Bounds on the magnetization curve of the spin-1 Heisenberg antiferromagnet on the J₁–J₂ honeycomb lattice, J = (1, 1/2)

Spins 1 sit on the infinite J₁–J₂ honeycomb lattice. Its 2D cell has two sites (A1, A2), and A2(−1,0) is A2 shifted by (−1,0) cells. Each cell's nine bonds form two symmetry classes:
class 1, J₁ = 1: A1–A2, A1–A2(−1,0), A1–A2(0,−1) (first neighbours, making a connected net)
class 2, J₂ = 1/2: A1–A1(1,0), A1–A1(0,1), A1–A1(1,−1), A2–A2(1,0), A2–A2(0,1), A2–A2(1,−1) (second neighbours, making separate nets)
H = Σ J Sᵢ·Sⱼ − h Σ Sᶻᵢ counts each bond once, with ħ = 1. Bound the ground-state energy per site e at every h ≥ 0, and the field h* at which all spins become polarized.

Decimal bounds and ranges are rounded outwards (lower ends down, upper ends up). Gaps come from the rounded bounds.

Let c₁, c₂ be the mean of ⟨S·S⟩ over each class, and m that of ⟨Sᶻ⟩. Then e = (3/2)c₁ + (3/2)c₂ − hm. A piece with total spin T has Tᶻ ≤ T, so any rising line under its levels, plotted against T, is an operator inequality in Tᶻ. Averaged over the piece's symmetry copies, it holds for these means in any state. S₁, S₂, … are a piece's spins as listed, and a sum of spins shares its letter with its quantum number.

The bond A1–A2 has levels −2, −1, 1 at T = 0, 1, 2, so c₁ ≥ max[−2, 2m − 2, 4m − 3].
The bond A1–A1(1,0) likewise gives c₂ ≥ max[−2, 2m − 2, 4m − 3].
(a) On the tetrahedron {A1, A2, A1(1,0), A1(0,1)}, T = S₁+S₂+S₃+S₄ gives S₁·S₂ + S₁·S₃ + S₁·S₄ + S₂·S₃ + S₂·S₄ + S₃·S₄ = (1/2)T(T+1) − 4. Its lowest level for each T is −4, −3, −1, 2, 6 at T = 0, 1, 2, 3, 4, and Tᶻ averages to 4m. So
  3c₁ + 3c₂ ≥ max[−4, 4m − 4, 8m − 5, 12m − 7, 16m − 10].

Minimizing e under these, with c₁ ≤ 1, c₂ ≤ 1 and |m| ≤ 1, gives a broken line:
h | optimal c₁, c₂ | optimal m | e ≥
0 to 2 | 2/3, −2 | 0 | −2
2 to 4 | 1/2, −3/2 | 1/4 | −3/2 − (1/4)h
4 to 6 | 2/3, −1 | 1/2 | −1/2 − (1/2)h
6 to 8 | 2/3, 0 | 3/4 | 1 − (3/4)h
above 8 | 1, 1 | 1 | 3 − h
As e is concave in h, and its slope is at least −1, only the corners need proof, each by a positive combination of the inequalities:
  h = 0: e = (3/2)(c₁ + c₂) ≥ −2
  h = 2: e = (1/2)(3c₁ + 3c₂ − 4m) ≥ −2
  h = 4: e = (1/2)(3c₁ + 3c₂ − 8m) ≥ −5/2
  h = 6: e = (3/2)(c₁ + c₂ − 4m) ≥ −7/2
  h = 8: e = (1/2)(3c₁ + 3c₂ − 16m) ≥ −5

Trial states give upper bounds. In the cone state the spins have azimuth 0° at A1, 180° at A2, advancing by 0° and 180° per cell along the axes, and one polar angle θ. So e ≤ −sin²θ + 3 cos²θ − h cos θ, which is least at cos θ = (1/8)h, up to 1.
State 1 has all spins up: c₁ = 1, c₂ = 1 and m = 1, so e ≤ 3 − h.

The pieces are added one at a time below. Gaps are relative to 1.000, the size of the trial energy at h = 0. The last column is what the inequalities allow once e is at most the trial energy, before that is rounded.
h | e ≥ from bonds | with (a) | e ≤ | gap | m over its saturated value
0 | −6.000 | −2.000 | −1.000 (cone) | 100% | ≤ 0.38
2 | −6.000 | −2.000 | −1.250 (cone) | 75% | ≤ 0.57
4 | −6.000 | −2.500 | −2.000 (cone) | 50% | ≤ 0.75
6 | −6.000 | −3.500 | −3.250 (cone) | 25% | 0.37 to 0.88

Above h = 8 the lower bound equals the polarized state's energy, so h* ≤ 8. The cone is lower than that state up to h = 8. So h* = 8 exactly.